# Squares that vanish on the high-spin state: the two half-filled orbitals of TiAl⁻ at 3.35 Å, taken as a triplet

TiAl⁻, with its nuclei 3.35 Å apart along z. We keep 2 electrons in 2 localized ROHF/def2-SVP orbitals of the triplet, and freeze the other 34. Half filled in the mean field: 1 = dxz(Ti), 2 = dxy(Ti).

H = Σ h_pq E_pq + ½ Σ (pq|rs) (E_pq E_rs − δ_qr E_ps), where E_pq = a†_p↑ a_q↑ + a†_p↓ a_q↓. It is defined by these rounded integrals, in millihartree, with h_pq = h_qp and (pq|rs) = (qp|rs) = (rs|pq). Any others are zero.
h11 = −872, h22 = −872
(11|11) = 669, (11|22) = 619, (22|22) = 673
(12|12) = 26

Proved bounds are rounded outwards. Means, estimates and other approximate numbers below are rounded one at a time, so a list of them can miss its exact total in the last digit, and one that shows as zero may just be small.

The determinant |↑↑⟩, with every spin up, is the only one with its spin, so it is an exact eigenstate. Its energy is E₀ = −872 − 872 + 619 − 26 = −1151. Is it the lowest state of 2 electrons, and by how much? The aim is to decide that by writing H − E₀ as a sum of squares |A|² = A†A with nothing left over.

Diagonalizing in floating point finds no lower state, so try to prove that there is none.

## Which squares can appear

The squares must add up to zero in this state, so each A must annihilate it. Write E12 for E_pq with p = 1 and q = 2, n1 = E11 and T12 = E12 + E21. The state has no singlet pair to remove and no room to add one, so P_pp = a_p↓ a_p↑ and P_pq = a_q↓ a_p↑ + a_p↓ a_q↑ annihilate it, and so do their adjoints. No electron can move either, so E_pq − δ_pq annihilates it too. Operators that remove a triplet pair don't, so the repulsion of triplet pairs has to be disposed of in some other way. Between the pairs pq and rs it is (pr|qs) − (ps|qr), with the lower triangle
12: 593

## Cancelling the triplet repulsion

Each electron has one partner, so for any symmetric matrix λ we may subtract λ(1) + λ(2) from the repulsion of every pair if we add λ to h. With one triplet pair, half its repulsion on the diagonal of λ cancels it:
λ11 = 296.5, λ22 = 296.5

What remains is H − E₀ = Σ M_xy P_x†P_y + f. Between the pairs pq and rs, M is half of (pr|qs) + (ps|qr) for the shifted repulsion:
P11: 76
P22: 26, 80
P12: 0, 0, 26
The one-electron part f vanishes in the high-spin state. With its highest level taken as zero, it is
f = 0

## The margin

Let N_s = Σ |P_pp|² + ½ Σ_{p<q} |P_pq|² count the singlet pairs. It equals (2 − S(S + 1))/2 for total spin S, and so does the same sum for the adjoints. Call the margin of a matrix the largest γ for which its quadratic form is still a sum of squares after subtracting γ N_s. It is the lowest eigenvalue between normalized pairs, which we round down and check exactly. M has the margin 51.9.

## Result

So it is proved that the multiplet with S = 1 is the only ground state of this Hamiltonian, as Hund's first rule would suggest, with the energy −1151 exactly, and that every other spin lies above it by at least the amount in the table. Only these orbitals take part, and they were optimized for one spin, so this doesn't settle the molecule's own spin.
The last column comes from diagonalizing in floating point, and isn't part of the proof.

| S | N_s | lower bound on its energy minus E₀ | computed |
| --- | --- | --- | --- |
| 0 | 1 | 51.9 | 51.9 |

# The same method for the three half-filled orbitals of FeH²⁺ at 1.41 Å, taken as a quartet

FeH²⁺, with its nuclei 1.41 Å apart along z. We keep 3 electrons in 3 localized ROHF/def2-TZVP orbitals of the quartet, and freeze the other 22. Half filled in the mean field: 1 = dxy(Fe), 2 = dx²−y²(Fe), 3 = σ(Fe–H).

H = Σ h_pq E_pq + ½ Σ (pq|rs) (E_pq E_rs − δ_qr E_ps), where E_pq = a†_p↑ a_q↑ + a†_p↓ a_q↓. It is defined by these rounded integrals, in millihartree, with h_pq = h_qp and (pq|rs) = (qp|rs) = (rs|pq). Any others are zero.
h11 = −2595, h22 = −2595, h33 = −2090
(11|11) = 938, (11|22) = 898, (11|33) = 429, (22|22) = 938, (22|33) = 429, (33|33) = 684
(12|12) = 20, (13|13) = 6, (23|23) = 6

The determinant |↑↑↑⟩, with every spin up, is the only one with its spin, so it is an exact eigenstate. Its energy is E₀ = −2595 − 2595 − 2090 + 898 + 429 + 429 − 20 − 6 − 6 = −5556. Is it the lowest state of 3 electrons, and by how much? The aim is to decide that by writing H − E₀ as a sum of squares |A|² = A†A with nothing left over.

Diagonalizing in floating point finds no lower state, so try to prove that there is none.

## Which squares can appear

The state has no singlet pair to remove and no room to add one, so P_pp = a_p↓ a_p↑ and P_pq = a_q↓ a_p↑ + a_p↓ a_q↑ annihilate it, and so do their adjoints. Operators that remove a triplet pair don't, so the repulsion of triplet pairs has to be disposed of in some other way. Between the pairs pq and rs it is (pr|qs) − (ps|qr), with the lower triangle
12: 878
13: 0, 423
23: 0, 0, 423

## Cancelling the triplet repulsion

Each electron has two partners, so for any symmetric matrix λ we may subtract λ(1) + λ(2) from the repulsion of every pair if we add 2 λ to h. With three orbitals, λ has just as many elements as the triplet matrix, and cancels it exactly. The diagonal needs λ_pp + λ_qq = (pp|qq) − (pq|pq), and the rest λ_pq = (pq|rr) − (pr|rq), where r is the third orbital:
λ11 = 439, λ22 = 439, λ33 = −16

What remains is H − E₀ = Σ M_xy P_x†P_y + f. Between the pairs pq and rs, M is half of (pr|qs) + (ps|qr) for the shifted repulsion:
P11: 60
P22: 20, 60
P33: 6, 6, 716
P12: 0, 0, 0, 20
P13: 0, 0, 0, 0, 6
P23: 0, 0, 0, 0, 0, 6
The one-electron part f vanishes in the high-spin state. With its highest level taken as zero, it is
f = 405 − 405 n3

## Paying for the one-electron part

Let N_s = Σ |P_pp|² + ½ Σ_{p<q} |P_pq|² count the singlet pairs. It equals (3.75 − S(S + 1))/2 for total spin S, and so does the same sum for the adjoints. M has the margin 12, but f favours pairing the electrons in its lowest eigenvectors, and has to be paid for first.

The squares of the adjoints supply one-electron terms. For different p, q and r,
P_pp P_pp† − P_pp† P_pp = 1 − n_p
P_pq P_pq† − P_pq† P_pq = 2 − n_p − n_q
P_pq P_pp† − P_pp† P_pq = −E_pq
P_rq P_rp† − P_rp† P_rq = −E_pq
So look for a symmetric Q with Σ Q_xy (P_y P_x† − P_x† P_y) = f, up to a multiple of the fixed number of electrons. Then what remains is Σ Q_xy P_y P_x† + Σ (M − Q)_xy P_x†P_y. The simplest solution pays for each level with its own P_pp, and for each hop with the P_pp of the lower of its two orbitals:
Q(P33, P33) = 405
Q has the margin 0 and M − Q has 12, so H − E₀ ≥ 12 N_s.

There are more unknowns than equations, so the other pairs can share the load. A numerical search for the largest total margin reaches about 12.0 (computed, not proved), and its rounded Q gains nothing over the simplest solution, so we keep the simplest one.

## Result

So it is proved that the multiplet with S = 3/2 is the only ground state of this Hamiltonian, as Hund's first rule would suggest, with the energy −5556 exactly, and that every other spin lies above it by at least the amount in the table. Only these orbitals take part, and they were optimized for one spin, so this doesn't settle the molecule's own spin.
The last column comes from diagonalizing in floating point, and isn't part of the proof.

| S | N_s | lower bound on its energy minus E₀ | computed |
| --- | --- | --- | --- |
| 1/2 | 1.5 | 18 | 18.0 |

# The same method for the three half-filled orbitals of FeH²⁺ at 2.75 Å, taken as a quartet

FeH²⁺, with its nuclei 2.75 Å apart along z. We keep 3 electrons in 3 localized ROHF/def2-TZVP orbitals of the quartet, and freeze the other 22. Half filled in the mean field: 1 = dxy(Fe), 2 = dx²−y²(Fe), 3 = s(H).

H = Σ h_pq E_pq + ½ Σ (pq|rs) (E_pq E_rs − δ_qr E_ps), where E_pq = a†_p↑ a_q↑ + a†_p↓ a_q↓. It is defined by these rounded integrals, in millihartree, with h_pq = h_qp and (pq|rs) = (qp|rs) = (rs|pq). Any others are zero.
h11 = −2403, h22 = −2403, h33 = −1350
(11|11) = 941, (11|22) = 900, (11|33) = 224, (22|22) = 941, (22|33) = 224, (33|33) = 550
(12|12) = 20, (13|13) = 1, (23|23) = 1

The determinant |↑↑↑⟩, with every spin up, is the only one with its spin, so it is an exact eigenstate. Its energy is E₀ = −2403 − 2403 − 1350 + 900 + 224 + 224 − 20 − 1 − 1 = −4830. Is it the lowest state of 3 electrons, and by how much? The aim is to decide that by writing H − E₀ as a sum of squares |A|² = A†A with nothing left over.

Diagonalizing in floating point finds no lower state, so try to prove that there is none.

## Which squares can appear

The state has no singlet pair to remove and no room to add one, so P_pp = a_p↓ a_p↑ and P_pq = a_q↓ a_p↑ + a_p↓ a_q↑ annihilate it, and so do their adjoints. Operators that remove a triplet pair don't, so the repulsion of triplet pairs has to be disposed of in some other way. Between the pairs pq and rs it is (pr|qs) − (ps|qr), with the lower triangle
12: 880
13: 0, 223
23: 0, 0, 223

## Cancelling the triplet repulsion

Each electron has two partners, so for any symmetric matrix λ we may subtract λ(1) + λ(2) from the repulsion of every pair if we add 2 λ to h. The diagonal needs λ_pp + λ_qq = (pp|qq) − (pq|pq), and the rest λ_pq = (pq|rr) − (pr|rq), where r is the third orbital:
λ11 = 440, λ22 = 440, λ33 = −217

What remains is H − E₀ = Σ M_xy P_x†P_y + f. Between the pairs pq and rs, M is half of (pr|qs) + (ps|qr) for the shifted repulsion:
P11: 61
P22: 20, 61
P33: 1, 1, 984
P12: 0, 0, 0, 20
P13: 0, 0, 0, 0, 1
P23: 0, 0, 0, 0, 0, 1
The one-electron part f vanishes in the high-spin state. With its highest level taken as zero, it is
f = 261 − 261 n3

## Paying for the one-electron part

Let N_s = Σ |P_pp|² + ½ Σ_{p<q} |P_pq|² count the singlet pairs. It equals (3.75 − S(S + 1))/2 for total spin S, and so does the same sum for the adjoints. M has the margin 2, but f favours pairing the electrons in its lowest eigenvectors, and has to be paid for first.

The simplest solution pays for each level with its own P_pp, and for each hop with the P_pp of the lower of its two orbitals:
Q(P33, P33) = 261
Q has the margin 0 and M − Q has 2, so H − E₀ ≥ 2 N_s.

A numerical search for the largest total margin reaches about 2.0 (computed, not proved), and its rounded Q gains nothing over the simplest solution, so we keep the simplest one.

## Result

So it is proved that the multiplet with S = 3/2 is the only ground state of this Hamiltonian, as Hund's first rule would suggest, with the energy −4830 exactly, and that every other spin lies above it by at least the amount in the table. Only these orbitals take part, and they were optimized for one spin, so this doesn't settle the molecule's own spin.
The last column comes from diagonalizing in floating point, and isn't part of the proof.

| S | N_s | lower bound on its energy minus E₀ | computed |
| --- | --- | --- | --- |
| 1/2 | 1.5 | 3 | 3.0 |

# The same method for the three half-filled orbitals of CuSi at 1.83 Å, taken as a quartet

CuSi, with its nuclei 1.83 Å apart along z. We keep 3 electrons in 3 localized ROHF/def2-TZVP orbitals of the quartet, and freeze the other 40. Half filled in the mean field: 1 = σ′(Cu–Si), 2 = px(Si), 3 = py(Si).

H = Σ h_pq E_pq + ½ Σ (pq|rs) (E_pq E_rs − δ_qr E_ps), where E_pq = a†_p↑ a_q↑ + a†_p↓ a_q↓. It is defined by these rounded integrals, in millihartree, with h_pq = h_qp and (pq|rs) = (qp|rs) = (rs|pq). Any others are zero.
h11 = −866, h22 = −824, h33 = −824
(11|11) = 335, (11|22) = 294, (11|33) = 294, (22|22) = 327, (22|33) = 293, (33|33) = 327
(12|12) = 21, (13|13) = 21, (23|23) = 17

The determinant |↑↑↑⟩, with every spin up, is the only one with its spin, so it is an exact eigenstate. Its energy is E₀ = −866 − 824 − 824 + 294 + 294 + 293 − 21 − 21 − 17 = −1692. Is it the lowest state of 3 electrons, and by how much? The aim is to decide that by writing H − E₀ as a sum of squares |A|² = A†A with nothing left over.

Diagonalizing in floating point finds no lower state, so try to prove that there is none.

## Which squares can appear

The state has no singlet pair to remove and no room to add one, so P_pp = a_p↓ a_p↑ and P_pq = a_q↓ a_p↑ + a_p↓ a_q↑ annihilate it, and so do their adjoints. Operators that remove a triplet pair don't, so the repulsion of triplet pairs has to be disposed of in some other way. Between the pairs pq and rs it is (pr|qs) − (ps|qr), with the lower triangle
12: 273
13: 0, 273
23: 0, 0, 276

## Cancelling the triplet repulsion

Each electron has two partners, so for any symmetric matrix λ we may subtract λ(1) + λ(2) from the repulsion of every pair if we add 2 λ to h. The diagonal needs λ_pp + λ_qq = (pp|qq) − (pq|pq), and the rest λ_pq = (pq|rr) − (pr|rq), where r is the third orbital:
λ11 = 135, λ22 = 138, λ33 = 138

What remains is H − E₀ = Σ M_xy P_x†P_y + f. Between the pairs pq and rs, M is half of (pr|qs) + (ps|qr) for the shifted repulsion:
P11: 65
P22: 21, 51
P33: 21, 17, 51
P12: 0, 0, 0, 21
P13: 0, 0, 0, 0, 21
P23: 0, 0, 0, 0, 0, 17
The one-electron part f vanishes in the high-spin state. With its highest level taken as zero, it is
f = 48 − 48 n1

## Paying for the one-electron part

Let N_s = Σ |P_pp|² + ½ Σ_{p<q} |P_pq|² count the singlet pairs. It equals (3.75 − S(S + 1))/2 for total spin S, and so does the same sum for the adjoints. M has the margin 34, but f favours pairing the electrons in its lowest eigenvectors, and has to be paid for first.

The simplest solution pays for each level with its own P_pp, and for each hop with the P_pp of the lower of its two orbitals:
Q(P11, P11) = 48
Q has the margin 0 and M − Q has 3.3, so H − E₀ ≥ 3.3 N_s.

A numerical search for the largest total margin reaches about 20.5 (computed, not proved), and its rounded Q is
Q(P11, P11) = 42, Q(P22, P22) = 5, Q(P33, P33) = 5, Q(P12, P12) = 11, Q(P13, P13) = 11, Q(P11, P22) = 14, Q(P11, P33) = 14, Q(P22, P33) = 5
Q has the margin 0 and M − Q has 20, so H − E₀ ≥ 20 N_s.

## Result

So it is proved that the multiplet with S = 3/2 is the only ground state of this Hamiltonian, as Hund's first rule would suggest, with the energy −1692 exactly, and that every other spin lies above it by at least the amount in the table. Only these orbitals take part, and they were optimized for one spin, so this doesn't settle the molecule's own spin.
The last column comes from diagonalizing in floating point, and isn't part of the proof.

| S | N_s | lower bound on its energy minus E₀ | computed |
| --- | --- | --- | --- |
| 1/2 | 1.5 | 30 | 32.7 |

# The same method for the three half-filled orbitals of CuSi at 2.40 Å, taken as a quartet

CuSi, with its nuclei 2.40 Å apart along z. We keep 3 electrons in 3 localized ROHF/def2-TZVP orbitals of the quartet, and freeze the other 40. Half filled in the mean field: 1 = σ′(Cu–Si), 2 = px(Si), 3 = py(Si).

H = Σ h_pq E_pq + ½ Σ (pq|rs) (E_pq E_rs − δ_qr E_ps), where E_pq = a†_p↑ a_q↑ + a†_p↓ a_q↓. It is defined by these rounded integrals, in millihartree, with h_pq = h_qp and (pq|rs) = (qp|rs) = (rs|pq). Any others are zero.
h11 = −838, h22 = −806, h33 = −806
(11|11) = 311, (11|22) = 287, (11|33) = 287, (22|22) = 334, (22|33) = 298, (33|33) = 334
(12|12) = 21, (13|13) = 21, (23|23) = 18

The determinant |↑↑↑⟩, with every spin up, is the only one with its spin, so it is an exact eigenstate. Its energy is E₀ = −838 − 806 − 806 + 287 + 287 + 298 − 21 − 21 − 18 = −1638. Is it the lowest state of 3 electrons, and by how much? The aim is to decide that by writing H − E₀ as a sum of squares |A|² = A†A with nothing left over.

Diagonalizing in floating point finds no lower state, so try to prove that there is none.

## Which squares can appear

The state has no singlet pair to remove and no room to add one, so P_pp = a_p↓ a_p↑ and P_pq = a_q↓ a_p↑ + a_p↓ a_q↑ annihilate it, and so do their adjoints. Operators that remove a triplet pair don't, so the repulsion of triplet pairs has to be disposed of in some other way. Between the pairs pq and rs it is (pr|qs) − (ps|qr), with the lower triangle
12: 266
13: 0, 266
23: 0, 0, 280

## Cancelling the triplet repulsion

Each electron has two partners, so for any symmetric matrix λ we may subtract λ(1) + λ(2) from the repulsion of every pair if we add 2 λ to h. The diagonal needs λ_pp + λ_qq = (pp|qq) − (pq|pq), and the rest λ_pq = (pq|rr) − (pr|rq), where r is the third orbital:
λ11 = 126, λ22 = 140, λ33 = 140

What remains is H − E₀ = Σ M_xy P_x†P_y + f. Between the pairs pq and rs, M is half of (pr|qs) + (ps|qr) for the shifted repulsion:
P11: 59
P22: 21, 54
P33: 21, 18, 54
P12: 0, 0, 0, 21
P13: 0, 0, 0, 0, 21
P23: 0, 0, 0, 0, 0, 18
The one-electron part f vanishes in the high-spin state. With its highest level taken as zero, it is
f = 60 − 60 n1

## Paying for the one-electron part

Let N_s = Σ |P_pp|² + ½ Σ_{p<q} |P_pq|² count the singlet pairs. It equals (3.75 − S(S + 1))/2 for total spin S, and so does the same sum for the adjoints. M has the margin 35, but f favours pairing the electrons in its lowest eigenvectors, and has to be paid for first.

The simplest solution pays for each level with its own P_pp, and for each hop with the P_pp of the lower of its two orbitals:
Q(P11, P11) = 60
Q has the margin 0 and M − Q has −11.6, so H − E₀ ≥ −11.6 N_s.

A numerical search for the largest total margin reaches about 9.4 (computed, not proved), and its rounded Q is
Q(P11, P11) = 48, Q(P22, P22) = 4, Q(P33, P33) = 4, Q(P12, P12) = 16, Q(P13, P13) = 16, Q(P11, P22) = 13, Q(P11, P33) = 13, Q(P22, P33) = 4
Q has the margin 0 and M − Q has 8.6, so H − E₀ ≥ 8.6 N_s.

## Result

So it is proved that the multiplet with S = 3/2 is the only ground state of this Hamiltonian, as Hund's first rule would suggest, with the energy −1638 exactly, and that every other spin lies above it by at least the amount in the table. Only these orbitals take part, and they were optimized for one spin, so this doesn't settle the molecule's own spin.
The last column comes from diagonalizing in floating point, and isn't part of the proof.

| S | N_s | lower bound on its energy minus E₀ | computed |
| --- | --- | --- | --- |
| 1/2 | 1.5 | 12.9 | 16.2 |

# The same method for the three half-filled orbitals of CuSi at 3.40 Å, taken as a quartet

CuSi, with its nuclei 3.40 Å apart along z. We keep 3 electrons in 3 localized ROHF/def2-TZVP orbitals of the quartet, and freeze the other 40. Half filled in the mean field: 1 = σ(Cu–Si), 2 = px(Si), 3 = py(Si).

H = Σ h_pq E_pq + ½ Σ (pq|rs) (E_pq E_rs − δ_qr E_ps), where E_pq = a†_p↑ a_q↑ + a†_p↓ a_q↓. It is defined by these rounded integrals, in millihartree, with h_pq = h_qp and (pq|rs) = (qp|rs) = (rs|pq). Any others are zero.
h11 = −620, h22 = −745, h33 = −745
(11|11) = 257, (11|22) = 186, (11|33) = 186, (22|22) = 348, (22|33) = 310, (33|33) = 348
(12|12) = 6, (13|13) = 6, (23|23) = 19

The determinant |↑↑↑⟩, with every spin up, is the only one with its spin, so it is an exact eigenstate. Its energy is E₀ = −620 − 745 − 745 + 186 + 186 + 310 − 6 − 6 − 19 = −1459. Is it the lowest state of 3 electrons, and by how much? The aim is to decide that by writing H − E₀ as a sum of squares |A|² = A†A with nothing left over.

Diagonalizing in floating point finds no lower state, so try to prove that there is none.

## Which squares can appear

The state has no singlet pair to remove and no room to add one, so P_pp = a_p↓ a_p↑ and P_pq = a_q↓ a_p↑ + a_p↓ a_q↑ annihilate it, and so do their adjoints. Operators that remove a triplet pair don't, so the repulsion of triplet pairs has to be disposed of in some other way. Between the pairs pq and rs it is (pr|qs) − (ps|qr), with the lower triangle
12: 180
13: 0, 180
23: 0, 0, 291

## Cancelling the triplet repulsion

Each electron has two partners, so for any symmetric matrix λ we may subtract λ(1) + λ(2) from the repulsion of every pair if we add 2 λ to h. The diagonal needs λ_pp + λ_qq = (pp|qq) − (pq|pq), and the rest λ_pq = (pq|rr) − (pr|rq), where r is the third orbital:
λ11 = 34.5, λ22 = 145.5, λ33 = 145.5

What remains is H − E₀ = Σ M_xy P_x†P_y + f. Between the pairs pq and rs, M is half of (pr|qs) + (ps|qr) for the shifted repulsion:
P11: 188
P22: 6, 57
P33: 6, 19, 57
P12: 0, 0, 0, 6
P13: 0, 0, 0, 0, 6
P23: 0, 0, 0, 0, 0, 19
The one-electron part f vanishes in the high-spin state. With its highest level taken as zero, it is
f = 97 − 97 n1

## Paying for the one-electron part

Let N_s = Σ |P_pp|² + ½ Σ_{p<q} |P_pq|² count the singlet pairs. It equals (3.75 − S(S + 1))/2 for total spin S, and so does the same sum for the adjoints. M has the margin 12, but f favours pairing the electrons in its lowest eigenvectors, and has to be paid for first.

The simplest solution pays for each level with its own P_pp, and for each hop with the P_pp of the lower of its two orbitals:
Q(P11, P11) = 97
Q has the margin 0 and M − Q has 12, so H − E₀ ≥ 12 N_s.

A numerical search for the largest total margin reaches about 12.0 (computed, not proved), and its rounded Q gains nothing over the simplest solution, so we keep the simplest one.

## Result

So it is proved that the multiplet with S = 3/2 is the only ground state of this Hamiltonian, as Hund's first rule would suggest, with the energy −1459 exactly, and that every other spin lies above it by at least the amount in the table. Only these orbitals take part, and they were optimized for one spin, so this doesn't settle the molecule's own spin.
The last column comes from diagonalizing in floating point, and isn't part of the proof.

| S | N_s | lower bound on its energy minus E₀ | computed |
| --- | --- | --- | --- |
| 1/2 | 1.5 | 18 | 18.0 |